Building the Kantorovich potential of five electrons on 10 sites of a kagome lattice

A finite lattice model has five electrons, at most one per site. Along two unit vectors at 60°, the sites are A (1,0), B (0,1), C (1,1), D (2,1), E (3,1), F (1,2), G (3,2), H (1,3), J (2,3), K (1,4):

   A
  B C D E
     F   G
      H J
       K

The softened Coulomb pair energy 180/(r + 1) is rounded to w = 90, 66, 60, 49, 45, 40, 39, 36 at squared distances r² = 1, 3, 4, 7, 9, 12, 13, 16. The mean occupations are ρ = A 0.3, B 0.3, C 0.6, D 0.7, E 0.55, F 0.75, G 0.45, H 0.6, J 0.45, K 0.3. A plan is a mixture of configurations (lists of occupied sites) with these means, and V is the least mean repulsion of any plan. No quantum state with these occupations has less.

The pair energies are
   B  C  D  E  F  G  H  J  K
A 90 90 66 49 60 40 45 39 36
B    90 60 45 66 39 49 40 39
C       90 60 90 49 60 49 45
D          90 90 66 66 60 49
E             66 90 60 66 49
F                60 90 66 60
G                   66 90 60
H                      90 90
J                         90

Given any potential u on the sites, call a configuration's repulsion minus its sum of u its net energy. If c is the lowest of the 252 net energies, averaging gives V ≥ c + Σ u_i ρ_i. Start from the Hartree potential Σ_{j≠i} w_ij ρ_j, rounded: u = A 273, B 274, C 311, D 320, E 298, F 320, G 292, H 308, J 302, K 277. The lowest is ADFGK, with c = 587 − 273 − 320 − 320 − 292 − 277 = −895, so V ≥ −895 + 1513.8 = 618.8.

If every lowest configuration has at most k electrons in a set S, but ρ(S) > k, raising u on S by δ gains δ(ρ(S) − k), until a fuller configuration ties. Each step scans many sets for an S with a large gain. It lists the configurations that are lowest, then one that ties with them soonest and its present net energy.
1. S = CDFH has ρ = 2.65 but gets 2 from ADFGK. BCDGH has 3 there, at 635 − 274 − 311 − 320 − 292 − 308 = −870, so δ = 25. Now u = (273, 274, 336, 345, 298, 345, 292, 333, 302, 277), c = −945, V ≥ 635.05.
2. S = CDEFJ has ρ = 3.05 but gets 2 from ADFGK, BCDGH. BCDHJ has 3 there, at 654 − 274 − 336 − 345 − 333 − 302 = −936, so δ = 9. Now u = (273, 274, 345, 354, 307, 354, 292, 333, 311, 277), c = −963, V ≥ 644.5.
3. S = EF has ρ = 1.3 but gets at most 1 from ADFGK, BCDGH, BCDHJ, CDFGK. ACEFJ has 2 there, at 635 − 273 − 345 − 307 − 354 − 311 = −955, so δ = 8. Now u = (273, 274, 345, 354, 315, 362, 292, 333, 311, 277), c = −971, V ≥ 646.9.
4. S = DEH has ρ = 1.85 but gets 1 from ACEFJ, ADFGK, CDFGK. ACEHJ has 2 there, at 608 − 273 − 345 − 315 − 333 − 311 = −969, so δ = 2. Now u = (273, 274, 345, 356, 317, 362, 292, 335, 311, 277), c = −973, V ≥ 648.6.
5. S = ABCDFH has ρ = 3.25 but gets 3 from ACEFJ, ACEHJ, ADFGK, BCEHJ, CDEHJ, CDFGK, CEFHJ. ADFGH has 4 there, at 649 − 273 − 356 − 362 − 292 − 335 = −969, so δ = 4. Now u = (277, 278, 349, 360, 317, 366, 292, 339, 311, 277), c = −985, V ≥ 649.6.
6. S = BDFJ has ρ = 2.2 but gets at most 2 from ACEFJ, ACEHJ, ADFGH, ADFGK, BCEHJ, CDEHJ, CDFGK, CEFHJ. BDEFJ has 4 there, at 649 − 278 − 360 − 317 − 366 − 311 = −983, so δ = 2/2 = 1. Now u = (277, 279, 349, 361, 317, 367, 292, 339, 312, 277), c = −987, V ≥ 649.8.

The lowest configurations can now be mixed into ρ, and such a plan attains the bound:
probability | configuration | repulsion | sum of u
0.25 | ADFGH | 66 + 60 + 40 + 45 + 90 + 66 + 66 + 60 + 90 + 66 = 649 | 1636
0.2 | CDFGK | 90 + 90 + 49 + 45 + 90 + 66 + 49 + 60 + 60 + 60 = 659 | 1646
0.15 | BCEHJ | 90 + 45 + 49 + 40 + 60 + 60 + 49 + 60 + 66 + 90 = 609 | 1596
0.1 | BDEFK | 60 + 45 + 66 + 39 + 90 + 90 + 49 + 66 + 49 + 60 = 614 | 1601
0.1 | CDEHJ | 90 + 60 + 60 + 49 + 90 + 66 + 60 + 60 + 66 + 90 = 691 | 1678
0.1 | CEFHJ | 60 + 90 + 60 + 49 + 66 + 60 + 66 + 90 + 66 + 90 = 697 | 1684
0.05 | ACEFJ | 90 + 49 + 60 + 39 + 60 + 90 + 49 + 66 + 66 + 66 = 635 | 1622
0.05 | BDEFJ | 60 + 45 + 66 + 40 + 90 + 90 + 60 + 66 + 66 + 66 = 649 | 1636
Hence V = 0.25·649 + 0.2·659 + 0.15·609 + 0.1·614 + 0.1·691 + 0.1·697 + 0.05·635 + 0.05·649 = 649.8, which is 106.92 below the mean field, Σ_{i<j} w_ij ρ_i ρ_j = 756.72. Relative to that 106.92, the gap was 29% initially, 14% after step 1, 2.7% after step 3 and 0.19% after step 5.